Boundary terms in a cluster bound for the Hubbard model on the frustrated diamond chain at n = 2/9

Spin-½ electrons move on an infinite one-dimensional lattice with sites A, B and C in each cell. Each cell's bonds, with the far end's cell offset in brackets, are of two types:
  α (sides): A–B, A–C, B–A(1), C–A(1), with t = 1
  β (short diagonals): B–C, with t = −1
Coordination numbers are 4 for A, and 3 for B and C.

  H = −Σ_bonds t T_ij + Σ_sites U d_i,

with T_ij = Σ_σ (c†_iσ c_jσ + h.c.), n_i = n_i↑ + n_i↓ and d_i = n_i↑ n_i↓. Here U = 1. There are n = 2/9 electrons per site, or 2/3 per cell, and e is the ground-state energy per site.

Take the cluster A0 B0 C0 A1 B1, with sites numbered 1 to 5 in that order. Sites are named by position, so B1 is site B of cell 1. Which equalities between the means of equivalent operators raise its lower bound on e most, starting from equal weights?

Bounds are rounded outwards (lower ones down, upper ones up). Gaps and percentages come from the printed numbers.

Averaging a ground state over the lattice's symmetries keeps its energy and gives equivalent terms equal means. The equivalent sites are B ~ C. So if a cluster operator h has the same total coefficient, for each type of term, as one cell of H − μ Σ n_i, then 3e − (2/3)μ = ⟨h⟩, which is at least the lowest level λ of h over all sectors of particle number and Sᶻ. Each bound has its own best μ, and a cluster's means refer to a mixture of the lowest states of h with the right density. The cluster has the bonds α 12 13 24 34 45, β 23. Equal weights give
  h = −0.8(T_12 + T_13 + T_24 + T_34 + T_45) + T_23 + 0.5(d_1 + d_4) + (2/3)(d_2 + d_3 + d_5) − μ[0.5(n_1 + n_4) + (2/3)(n_2 + n_3 + n_5)],
and e ≥ −0.5313 at μ ≈ −2.20. The largest sector has 100 states. Some of the means that should agree are (uncertified)
  d_1 0.007, d_4 0.028;
  T_12 0.379, T_13 0.379, T_24 0.545, T_34 0.545, T_45 0.527;
  n_1 0.250, n_4 0.519.

Upper bounds come from trial states. Uncorrelated sites, filled at random so as to minimize just the on-site terms, have energy 0. A Hartree–Fock state with no appreciable local spins and about equal densities on equivalent sites gives e ≤ −0.4834. Matrix-product states of bond dimension 16, 40 and 100 give e ≤ −0.4847, −0.4859 and −0.4861. A gap is the distance from a lower bound to −0.4861, relative to the energy 0.4861 gained over the uncorrelated sites.

If operators F and G are equivalent in the lattice, a multiple of F − G may be added to h, and the best one forces ⟨F⟩ = ⟨G⟩. We write X_ij = Σ_σ (c†_iσ c_jσ + h.c.) n_i,−σ and Y_ij = Σ_σ (c†_iσ c_jσ + h.c.)(n_i,−σ − n_j,−σ)². For the five types of operator whose means disagree most, among simple ones on up to three orbitals, imposing just the most violated relation gives
  n_4 − n_1, with mean 0.269: e ≥ −0.5218;
  T_34 − T_12, with mean 0.166: e ≥ −0.5297;
  X_41 − X_14, with mean 0.051: e ≥ −0.5290;
  Y_34 − Y_12, with mean 0.050: e ≥ −0.5304;
  X_43 − X_12, with mean 0.046: e ≥ −0.5297.
Each step below makes such trials and keeps the best, reoptimizing all coefficients. An arrow is a translation, and ~ another symmetry.
step | F | G | their sites | ⟨F⟩, ⟨G⟩ before | both after | lower bound | its rise as a share of the starting gap
1 | n_4 | n_1 | A1 → A0 | 0.519, 0.250 | 0.391 | −0.5218 | 21%
2 | n_3 | n_5 | C0 ~ B1 | 0.154, 0.105 | 0.122 | −0.5209 | 2.0%
3 | T_12 | T_13 | A0 B0 ~ A0 C0 | 0.518, 0.433 | 0.464 | −0.5200 | 2.0%
4 | Y_34 | Y_13 | C0 A1 ~ A0 C0 | 0.058, 0.052 | 0.056 | −0.5199 | 0.2%

Step 4 brings in operators that h did not contain. Rounded to three decimals, the final certificate, at μ = −2.171, adds to h
  0.234(n_4 − n_1) + 0.217(n_3 − n_5) + 0.066(T_12 − T_13) + 0.031(Y_34 − Y_13).
With 0, 1, 2, … electrons the lowest levels are about 0.00, −0.112, −0.112, 0.48, 1.19, 2.13, 3.16, 5.31, 7.68, 11.77, 16.03. The proved minimum gives e ≥ [−0.1124 − 2.171 × 2/3]/3 ≥ −0.5200. Keeping more decimals of the minimum gives −0.5199.

Optimizing the weights of H's terms imposes 10 relations and gives −0.5199. Whole families, with S_i the spin at i, P_ij = c†_i↑ c†_i↓ c_j↓ c_j↑ + h.c., S_ij = ½ c†_i σ c_j + h.c. (σ being the Pauli matrices) and R_kij = c†_k↑ c†_k↓ (c_i↓ c_j↑ + c_j↓ c_i↑) + h.c., add next to nothing to that. The trials were of n_i n_j, S_i·S_j, P_ij, X_ij, Y_ij, n_i d_j, d_i d_j, n_k T_ij, S_k·S_ij, R_kij, d_k T_ij, n_k n_i n_j, n_k S_i·S_j and d_k S_i·S_j, alone and in combination.

The gap 0.0338 of the best bound splits among the terms of H by the difference of their uncertified means:
term | coefficient per site | mean in the bound | in the best trial state | part of the gap
d_i on A | 1/3 | 0.0151 | 0.0262 | 0.004
d_i on B and C | 2/3 | 0.0017 | 0.0028 | 0.001
T_ij on α bonds | −4/3 | 0.4644 | 0.4418 | 0.030
T_ij on β bonds | 1/3 | 0.2798 | 0.2767 | −0.001

Result: −0.5199 ≤ e ≤ −0.4861, a gap of 7.0%. The lower bound comes from step 4, as worked above.